Order of two Bloch levels at Y in a rectangular lattice with plane group p2mg

A particle in the infinite continuum has H = −∇² + V, with

V = −1.5 C₁ − C₂
C₁ = sin x sin y
C₂ = cos 2x cos y

The coordinates are the phases bᵢ·r of the cell's reciprocal basis, so ∇² = ∂x² + 0.75∂y², with energies in units of ħ²b₁²/2m. Reciprocal vectors G = (h, j) have integer entries, and |G|² = h² + 0.75j².

At Bloch vector k = (0, 1/2), sector A is even under (x, y) → (−x + π, y), and odd under (−x, −y). Sector B is even under (−x + π, y) and (x + π, −y). Bound their lowest levels, E_A and E_B, and Δ = E_B − E_A.

Bounds are rounded outwards (lower ones down, upper ones up). Percentages, and bounds on Δ for this V, come from the printed numbers.

Term by term V ≥ −(1.5×1 + 1×1) = −2.5, and subdividing the cell proves V ≥ v = −1.81.

Sector A has symmetrized waves of kinetic energy 0.1875, 1.1875, 1.6875, …, of which eight are needed.

function | kinetic energy t | mean square
f₁ = sin(y/2) | 0.1875 | 1/2
f₂ = sin x cos(y/2) | 1.1875 | 1/4
f₃ = sin(3y/2) | 1.6875 | 1/2
f₄ = sin x cos(3y/2) | 2.6875 | 1/4
f₅ = cos 2x sin(y/2) | 4.1875 | 1/4
f₆ = cos 2x sin(3y/2) | 5.6875 | 1/4
f₇ = sin 3x cos(y/2) | 9.1875 | 1/4
f₈ = sin 3x cos(3y/2) | 10.6875 | 1/4

C₁f₁ = (1/2) f₂ − (1/2) f₄
C₂f₁ = −(1/2) f₅ + (1/2) f₆
Vf₁ = −0.75 f₂ + 0.75 f₄ + 0.5 f₅ − 0.5 f₆
C₁f₂ = (1/4) f₁ + (1/4) f₃ − (1/4) f₅ − (1/4) f₆
C₂f₂ = −(1/4) f₂ − (1/4) f₄ + (1/4) f₇ + (1/4) f₈
Vf₂ = −0.375 f₁ + 0.25 f₂ − 0.375 f₃ + 0.25 f₄ + 0.375 f₅ + 0.375 f₆ − 0.25 f₇ − 0.25 f₈

So f₁ has energy θ = 0.1875, and squared couplings (after normalization) w₂ = 0.75²/2 = 0.28125, w₄ = 0.75²/2 = 0.28125, w₅ = 0.5²/2 = 0.125 and w₆ = 0.5²/2 = 0.125. Orthogonal to f₁ and f₂, H ≥ t + v ≥ 1.6875 − 1.81 = −0.1225. So E = −0.5 is a lower bound if the Schur complement of H − E on f₁ and f₂ is nonnegative. Each other function lowers that by at most the product of its couplings over t + v − E, which leaves 1/2 × [[a, b], [b, c]], with
a = 0.6875 − 0.28125/1.3775 − 0.125/2.8775 − 0.125/4.3775 ≥ 0.411
c = 0.96875 − 0.140625/0.3775 − 0.03125/1.3775 − 0.0703125/2.8775 − 0.0703125/4.3775 − 0.03125/7.8775 − 0.03125/9.3775 ≥ 0.525
|b| = |−0.375 − 0.09375/1.3775 − 0.09375/2.8775 + 0.09375/4.3775| ≤ 0.455
As a > 0 and ac ≥ b², E_A ≥ −0.5. From above, f₁ + u f₂ has energy (0.1875 − 0.75 u + 0.71875 u²)/(1 + 0.5 u²), and u = 0.52 gives E_A ≤ 0.00.

Sector B starts at t = 0.1875, 1.1875, 1.6875, …, of which eight are needed.

function | t | mean square
g₁ = cos(y/2) | 0.1875 | 1/2
g₂ = sin x sin(y/2) | 1.1875 | 1/4
g₃ = cos(3y/2) | 1.6875 | 1/2
g₄ = sin x sin(3y/2) | 2.6875 | 1/4
g₅ = cos 2x cos(y/2) | 4.1875 | 1/4
g₆ = cos 2x cos(3y/2) | 5.6875 | 1/4
g₇ = sin 3x sin(y/2) | 9.1875 | 1/4
g₈ = sin 3x sin(3y/2) | 10.6875 | 1/4

C₁g₁ = (1/2) g₂ + (1/2) g₄
C₂g₁ = (1/2) g₅ + (1/2) g₆
Vg₁ = −0.75 g₂ − 0.75 g₄ − 0.5 g₅ − 0.5 g₆
C₁g₂ = (1/4) g₁ − (1/4) g₃ − (1/4) g₅ + (1/4) g₆
C₂g₂ = (1/4) g₂ − (1/4) g₄ − (1/4) g₇ + (1/4) g₈
Vg₂ = −0.375 g₁ − 0.25 g₂ + 0.375 g₃ + 0.25 g₄ + 0.375 g₅ − 0.375 g₆ + 0.25 g₇ − 0.25 g₈

Here θ = 0.1875, and w₂ = 0.75²/2 = 0.28125, w₄ = 0.75²/2 = 0.28125, w₅ = 0.5²/2 = 0.125 and w₆ = 0.5²/2 = 0.125. Keeping g₁ and g₂, with E = −0.48 below 1.6875 − 1.81:
a = 0.6675 − 0.28125/1.3575 − 0.125/2.8575 − 0.125/4.3575 ≥ 0.387
c = 0.70875 − 0.140625/0.3575 − 0.03125/1.3575 − 0.0703125/2.8575 − 0.0703125/4.3575 − 0.03125/7.8575 − 0.03125/9.3575 ≥ 0.244
|b| = |−0.375 + 0.09375/1.3575 + 0.09375/2.8575 − 0.09375/4.3575| ≤ 0.295
As a > 0 and ac ≥ b², E_B ≥ −0.48. From above, g₁ + u g₂ has energy (0.1875 − 0.75 u + 0.46875 u²)/(1 + 0.5 u²), and u = 0.73 gives E_B ≤ −0.08.

So far −0.48 ≤ Δ ≤ 0.42, which leaves the order open. Now let P project on a sector's n functions of least kinetic energy, listed above or not. Ritz's upper bound ignores the rest. Schur's lower bound keeps the couplings to them, but lowers V to −1.81 among them. Aronszajn's lowers W = V + 1.81 ≥ 0 to WP(PWP)⁻¹PW, and also bounds the second level, which Temple's inequality needs.

sector | n | Ritz (upper) | Schur | Aronszajn | Temple | (upper − best lower)/splitting | time
A | 1 | 0.19 | −0.94 | −0.78 | no bound | 1.4×10⁴% | 3 ms
A | 3 | −0.02 | −0.38 | −0.32 | −0.56 | 4187% | 3 ms
A | 8 | −0.2126 | −0.2170 | −0.2168 | −0.2408 | 59% | 3 ms
A | 18 | −0.216284 | −0.216337 | −0.216336 | −0.216931 | 0.73% | 3 ms
A | 40 | −0.21633104 | −0.21633105 | −0.21633105 | −0.21633114 | 0.00014% | 5 ms
B | 1 | 0.19 | −0.94 | −0.78 | no bound | 1.4×10⁴% | 3 ms
B | 3 | −0.12 | −0.30 | −0.28 | −0.77 | 2233% | 3 ms
B | 8 | −0.2062 | −0.2098 | −0.2097 | −0.2391 | 49% | 3 ms
B | 18 | −0.209131 | −0.209169 | −0.209169 | −0.209889 | 0.53% | 4 ms
B | 40 | −0.20916579 | −0.20916580 | −0.20916580 | −0.20916594 | 0.00014% | 6 ms

Hence 0.00716524 ≤ Δ ≤ 0.00716526, and A is lower. Among all the levels at this k (uncertified), E_A is band 1 and E_B is band 2.

First-order perturbation theory gives Δ = 0, missing the splitting. Second order gives 0.1875 − 0.28125/1 − 0.28125/2.5 − 0.125/4 − 0.125/5.5 ≈ −0.26023 for A, which is provably too low, by about 613% of |Δ|. For B it gives 0.1875 − 0.28125/1 − 0.28125/2.5 − 0.125/4 − 0.125/5.5 ≈ −0.26023, which is provably too low, by about 713% of |Δ|.

With λV in place of V, second order predicts Δ ≈ 0 at every λ.

λ | certified Δ
−1 | [−0.00717, −0.00716]
0.25 | [0.000278, 0.000279]
0.5 | [0.00180, 0.00181]
1 | [0.00716, 0.00717]
2 | [0.0104, 0.0105]
4 | [0.00446, 0.00447]